The mixture A₅B in a two-dimensional trap, with Gaussian forces

Five bosons A of mass 1 and one particle B of mass 1 move in ℝ², each with p²/2m + ½mx² (ħ = ω = 1). A pair at distance r has V = −2 exp(−r²/2.25) for AA and V = 8 exp(−r²/2.25) for AB. E is the ground-state energy.

Bounds, including those on the pairs' levels, are rounded outwards (lower ones down, upper ones up). The gap and percentages come from the printed numbers.

The total mass is 5 + 1 = 6. Post's identity makes H − 1 a sum of pair terms ½wp² + ½kr² + V, with k = mm′/6 and w = (m + m′)²/(6mm′). Bazley's projection certifies their levels.
pair | number | k | w | √(wk) | first order | level ≥
AA | 10 | 1/6 | 2/3 | 0.3333 | 0.3333 − 1.0588 | −0.9964
AB | 5 | 1/6 | 2/3 | 0.3333 | 0.3333 + 4.2353 | 1.3178
So E ≥ 1 − 10 × 0.9964 + 5 × 1.3178 = −2.3750.

The internal kinetic energy of A₅ can be reshared, since any normalized mix of pᵢ − P/N, pⱼ − P′/N′ and two species' relative momentum is conjugate to r, with P and P′ their total momenta. A share s from N bosons of total mass M gives like pairs w = 4s/M, and n unlike pairs √w = Σ√(s(N − 1)²/Mn) + √((M + M′)²/6MM′n). A gives 0.956 (was 5/6) to AA and 0.044 (was 1/6) to AB (0.22 s to optimize).
pair | w, rounded down | √(wk) | first order | level ≥
AA | 0.956 × 4/5 ≥ 0.76480 | 0.3570 | 0.3570 − 1.0246 | −0.9351
AB | [√(0.044 × 16/25) + √(6/25)]² ≥ 0.43257 | 0.2685 | 0.2685 + 4.6620 | 1.2390
Now E ≥ 1 − 10 × 0.9351 + 5 × 1.2390 = −2.1560.

From above take exp(−½Σar²), with a = 0.466 for AA and 0.0164 for AB. A pair has ⟨r²⟩ = R and ⟨exp(−r²/2.25)⟩ = (1 + R/2.25)^(−1), where R is its resistance in a network of conductances a. Modes within A have stiffness 5 × 0.466 + 1 × 0.0164 = 2.3464. Energies are rounded up.
pair | R | (1/2)a(1/m + 1/m′) | (1/2)kR | ⟨V⟩ | all such pairs
AA | 2/2.3464 ≈ 0.85237 | 0.4660 | 0.0711 | −1.4505 | −9.1340
AB | (4/5)/2.3464 + 1/0.08200 ≈ 12.536 | 0.0164 | 1.0447 | 1.2174 | 11.3925
With the centre of mass, E ≤ 3.2585.

So −2.1560 ≤ E ≤ 3.2585. The gap 5.4145 is 26% of the trial state's Σ|⟨V⟩| = 20.6, and resharing closed 4% of Post's. Gaussians of the unrounded widths overshoot the reshared levels by totals of 0.0433 for AA and 5.2018 for AB, leaving 0.1694 for the trial state's extra kinetic energy and rounding. Attraction wins, as E is below the free 6. Without the trap this state has internal energy −3.676 or less, so some of the atoms bind by themselves.

Changing only AB gives:
V for AB | A's share to AB | Post | reshared | upper
−8 exp(−r²/2.25) | 0.44 | −38.684 | −37.960 | −37.916
4 exp(−r²/2.25) | 0.035 | −3.264 | −2.992 | −0.302
16 exp(−r²/2.25) | 0.053 | −1.521 | −1.342 | 8.315